Ising model on the Shastry–Sutherland lattice, with J₁, J₂, J₃ and h

The infinite Shastry–Sutherland lattice has sites (1,−2), (−2,−1), (2,1), (−1,2), repeated with periods (6,0) and (0,6), with metric R² = x² + y². Each site has a spin σ = ±1, and H = Σ J σᵢσⱼ − Σ h σᵢ, counting each pair once, with couplings labelled by symmetry class.

class | R² | example | pairs per site
1 | 8 | (4,−1) to (2,1) | 1/2
2 | 10 | (2,1) to (−1,2) | 2
3 | 20 | (−2,−1) to (2,1) | 1

Bound the ground-state energy per site, E₀, for (J₁, J₂, J₃, h) = (−2, 1, 1, 3), (2, 2, 1, 3), (2, 1, 1, 6), (4, 2, −2, 7), (−4, 1, 2, 1), (6, −1, −2, 1), (3, −1, 1, 1), (−3, −3, 1, 1) and (4, 3, −1, 3).

With spatial averages M = ⟨σ⟩ and C = ⟨σᵢσⱼ⟩, the energy per site is E = (1/2)J₁C₁ + 2J₂C₂ + J₃C₃ − hM. An inequality that holds in every state of a small cluster can be averaged over all the cluster's symmetry images. That makes it a linear constraint on these moments in any configuration, periodic or not. Below, a, b, c, … are the values on a cluster's sites, in order, and brackets give the classes of their pairs. Each step adds a constraint that the last optimum violates, and minimizes E again. The steps were picked from a wider search, with the final certificate known.

For (−2, 1, 1, 3), E = −3M − C₁ + 2C₂ + C₃. Term by term, E ≥ −7 at the moments (M, C₁, C₂, C₃) = (1, 1, −1, −1).
On the pair a (2,1), b (−1,2) [in class 2], L₁ = ⟨(1−a)(1−b)⟩ = 1 − 2M + C₂ ≥ 0. It was −2 at the last optimum; now linear programming gives E ≥ −4 at (0, 1, −1, −1).
On the right triangle a (1,−2), b (2,1), c (−1,2) [ab, bc in class 2; ac in 3], ⟨(a+b+c)²⟩ = 3 + 4C₂ + 2C₃ ≥ 1, as the sum is odd, so L₂ = 1 + 2C₂ + C₃ ≥ 0. It was −2; now E ≥ −7/2 at (1/2, 1, 0, −1).
On (−2,−1), (2,1) [in class 3], L₃ = ⟨(1−a)(1−b)⟩ = 1 − 2M + C₃ ≥ 0. It was −1; now E ≥ −3 at (1/3, 1, −1/3, −1/3).
On the square a (1,−2), b (−2,−1), c (2,1), d (−1,2) [ab, ac, bd, cd in 2; ad, bc in 3], ⟨(a+b+c+d−1)²⟩ = 5 − 8M + 8C₂ + 4C₃ ≥ 1, so L₄ = 1 − 2M + 2C₂ + C₃ ≥ 0. It was −2/3; now E ≥ −5/2 at (1/2, 1, 0, 0).
The certificate is E + 5/2 = (1/2)L₁ + (1/4)L₃ + (3/4)L₄ + (1 − C₁), in which no term is negative. From above, a search of periodic cells suggests σ = −1 only where x + y ≡ 3 mod 12 (8-site cell). Per cell 0 of 4, 8 of 16 and 4 of 8 pairs are antiparallel, which matches the optimum, so E₀ = −5/2.
Relative to the ordering energy (a uniformly random configuration’s energy minus this one’s), 5/2, the gap went 180%, 60%, 40%, 20%, 0, and dropping one constraint reopens it to 20% (L₁), 20% (L₃) or 20% (L₄). For general couplings the multipliers are (h − 2J₃)/2 on L₁, (2J₃ + h − 4J₂)/4 on L₃, (4J₂ + 2J₃ − h)/4 on L₄ and −J₁/2 on (1 − C₁). Varying J₃ alone, the proof holds for 1/2 ≤ J₃ ≤ 3/2. Below 1/2 the structure is beaten by σ = −1 only where x ≡ 1 mod 2 (4-site cell), with moments (0, 1, −1, 1). Above 3/2 it is beaten by σ = −1 only where x − y ≡ 1 mod 4 (8-site cell), with moments (0, 1, 0, −1).

For (2, 2, 1, 3), E = −3M + C₁ + 4C₂ + C₃. With L₁ to L₄, E ≥ −4 at (0, −1, −1, 1).
On (2,1), (−1,2), (1,4) [bc in 1; ab, ac in 2], (a+b+c)² ≥ 1 gives L₅ = 1 + C₁ + 2C₂ ≥ 0. It was −2; now E ≥ −5/2 at (1/2, −1, 0, 0).
On (4,−1), (2,1) [in class 1], L₆ = ⟨(1−a)(1−b)⟩ = 1 − 2M + C₁ ≥ 0. It was −1; now E ≥ −7/3 at (1/3, −1/3, −1/3, 1/3).
The certificate is E + 7/3 = (1/3)L₁ + L₄ + (5/6)L₅ + (1/6)L₆. Take σ = −1 only where y ≡ 1, 5 mod 9 (12-site cell). Per cell 4 of 6, 16 of 24 and 4 of 12 pairs are antiparallel, which matches the optimum, so E₀ = −7/3.
Relative to the ordering energy, 7/3, the gap went 71%, 7.1%, 0, and dropping one constraint reopens it to 7.1% (L₁), 29% (L₄), 71% (L₅) or 7.1% (L₆). As M = 1/3 − (1/3)L₁ + (1/6)L₅ − (1/6)L₆, any configuration within ε of E₀ has 1/3 − ε ≤ M ≤ 1/3 + (1/5)ε.

For (2, 1, 1, 6), E = −6M + C₁ + 2C₂ + C₃. With L₁ to L₆, E ≥ −3 at (1/2, 0, 0, 0).
The certificate is E + 3 = L₁ + (1/2)L₃ + (1/2)L₄ + L₆. Take σ = −1 only where x + y ≡ 2 mod 3 (4-site cell). Per cell 1 of 2, 4 of 8 and 2 of 4 pairs are antiparallel, which matches the optimum, so E₀ = −3.
Relative to the ordering energy, 3, dropping one constraint reopens the gap to 33% (L₁), 33% (L₃), 11% (L₄) or 33% (L₆). For general couplings the multipliers are (h − J₁ − 2J₃)/2 on L₁, (2J₃ + h − J₁ − 4J₂)/4 on L₃, (J₁ + 4J₂ + 2J₃ − h)/4 on L₄ and J₁/2 on L₆. Varying J₂ alone, the proof holds for 1/2 ≤ J₂ ≤ 3/2. Below 1/2 the structure is beaten by σ = +1 everywhere, with moments (1, 1, 1, 1). Above 3/2 it is beaten by σ = −1 only where y ≡ 1, 5 mod 9 (12-site cell), with moments (1/3, −1/3, −1/3, 1/3).

For (4, 2, −2, 7), E = −7M + 2C₁ + 4C₂ − 2C₃. With L₁ to L₆, E ≥ −19/3 at (1/3, −1/3, −1/3, 1).
On a (1,−2), b (−4,1), c (2,1), d (−1,2), e (1,4) [de in 1; ac, bd, cd, ce in 2; ad in 3; ab, be in a further class 5, with R² = 34; ae, bc in a further class 6, with R² = 36], ⟨(b+c+2d+e−a−1)²⟩ = 9 − 8M + 4C₁ + 8C₂ − 4C₃ ≥ 1, so L₇ = 2 − 2M + C₁ + 2C₂ − C₃ ≥ 0. It was −2/3; now E ≥ −11/2 at (1/2, 0, 0, 1).
The certificate is E + 11/2 = (3/2)L₁ + (3/4)L₆ + (5/4)L₇ + (3/4)(1 − C₃). Take σ = −1 only where x − y ≡ 1, 11 mod 12 (8-site cell). Per cell 2 of 4, 8 of 16 and 0 of 8 pairs are antiparallel, which matches the optimum, so E₀ = −11/2.
Relative to the ordering energy, 11/2, the gap went 15%, 0, and dropping one constraint reopens it to 27% (L₁), 27% (L₆) or 15% (L₇). The simpler choice of σ = −1 only where x ≡ 1 mod 2 (4-site cell) has moments (0, 1, −1, 1), so the certificate's nonzero term is L₆ = 2, and it lies (3/4)·2 = 3/2 above the lower bound.

For (−4, 1, 2, 1), E = −M − 2C₁ + 2C₂ + 2C₃. With L₁ to L₇, E ≥ −4 at (0, 1, 0, −1).
The certificate is E + 4 = (1/2)L₂ + (1/2)L₄ + 2(1 − C₁) + (1 + C₃). Take σ = −1 only where x − y ≡ 1 mod 4 (8-site cell). Per cell 0 of 4, 8 of 16 and 8 of 8 pairs are antiparallel, which matches the optimum, so E₀ = −4.
Relative to the ordering energy, 4, dropping one constraint reopens the gap to 25% (L₂). Dropping just L₄ costs nothing. As M = (1/2)L₂ − (1/2)L₄, any configuration within ε of E₀ has −ε ≤ M ≤ ε.

For (6, −1, −2, 1), E = −M + 3C₁ − 2C₂ − 2C₃. With L₁ to L₇, E ≥ −7 at (0, −1, 1, 1).
On the sites of L₅, (b+c−a)² ≥ 1 gives L₈ = 1 + C₁ − 2C₂ ≥ 0. It was −2; now E ≥ −5 at (0, −1, 0, 1).
The certificate is E + 5 = (1/2)L₆ + L₈ + (3/2)(1 + C₁) + 2(1 − C₃). Take σ = −1 only where 3x − y ≡ 1, 11 mod 12 (8-site cell). Per cell 4 of 4, 8 of 16 and 0 of 8 pairs are antiparallel, which matches the optimum, so E₀ = −5.
Relative to the ordering energy, 5, the gap went 40%, 0, and dropping one constraint reopens it to 40% (L₈). Dropping just L₆ costs nothing. The simpler choice of σ = +1 everywhere has moments (1, 1, 1, 1), so the certificate's nonzero term is 1 + C₁ = 2, and it lies (3/2)·2 = 3 above the lower bound.

For (3, −1, 1, 1), E = −M + (3/2)C₁ − 2C₂ + C₃. With L₁ to L₈, E ≥ −5/2 at (0, −1, 0, −1).
The certificate is E + 5/2 = (1/2)L₃ + L₈ + (1/2)(1 + C₁) + (1/2)(1 + C₃). Take σ = −1 only where x ≡ 2 mod 3 (4-site cell). Per cell 2 of 2, 4 of 8 and 4 of 4 pairs are antiparallel, which matches the optimum, so E₀ = −5/2.
Relative to the ordering energy, 5/2, dropping one constraint reopens the gap to 80% (L₈). Dropping just L₃ costs nothing. For general couplings the multipliers are h/2 on L₃, −J₂ on L₈, (J₁ + 2J₂)/2 on (1 + C₁) and (2J₃ − h)/2 on (1 + C₃). Varying h alone, the proof holds for 0 ≤ h ≤ 2.

For (−3, −3, 1, 1), E = −M − (3/2)C₁ − 6C₂ + C₃. With L₁ to L₈, E ≥ −17/2 at (0, 1, 1, −1).
On the sites of L₂, (a−b+c)² ≥ 1 gives L₉ = 1 − 2C₂ + C₃ ≥ 0. It was −2; now E ≥ −15/2 at (1, 1, 1, 1).
The certificate is E + 15/2 = (1/2)L₃ + (1/2)L₉ + (3/2)(1 − C₁) + 5(1 − C₂). Take σ = +1 everywhere. Per cell 0 of 2, 0 of 8 and 0 of 4 pairs are antiparallel, which matches the optimum, so E₀ = −15/2.
Relative to the ordering energy, 15/2, the gap went 13%, 0, and dropping one constraint reopens it to 13% (L₉). Dropping just L₃ costs nothing. For general couplings the multipliers are h/2 on L₃, (2J₃ − h)/2 on L₉, −J₁/2 on (1 − C₁) and h − 2J₂ − 2J₃ on (1 − C₂). Varying J₂ alone, the proof holds for J₂ ≤ −1/2. Above −1/2 the structure is beaten by σ = −1 only where x − y ≡ 1 mod 4 (8-site cell), with moments (0, 1, 0, −1).

For (4, 3, −1, 3), E = −3M + 2C₁ + 6C₂ − C₃. With L₁ to L₉, E ≥ −5 at (0, 1, −1, 1).
The certificate is E + 5 = (3/2)L₁ + 2L₅ + (1/2)(1 + C₂) + (1 − C₃). Take σ = −1 only where x ≡ 1 mod 2 (4-site cell). Per cell 0 of 2, 8 of 8 and 0 of 4 pairs are antiparallel, which matches the optimum, so E₀ = −5.
Relative to the ordering energy, 5, dropping one constraint reopens the gap to 20% (L₅). Dropping just L₁ costs nothing. As C₁ = 1 + L₅ − 2(1 + C₂), and C₁ ≤ 1 always, any configuration within ε of E₀ has 1 − 4ε ≤ C₁ ≤ 1.

The searches whose results were kept took 0.4 s.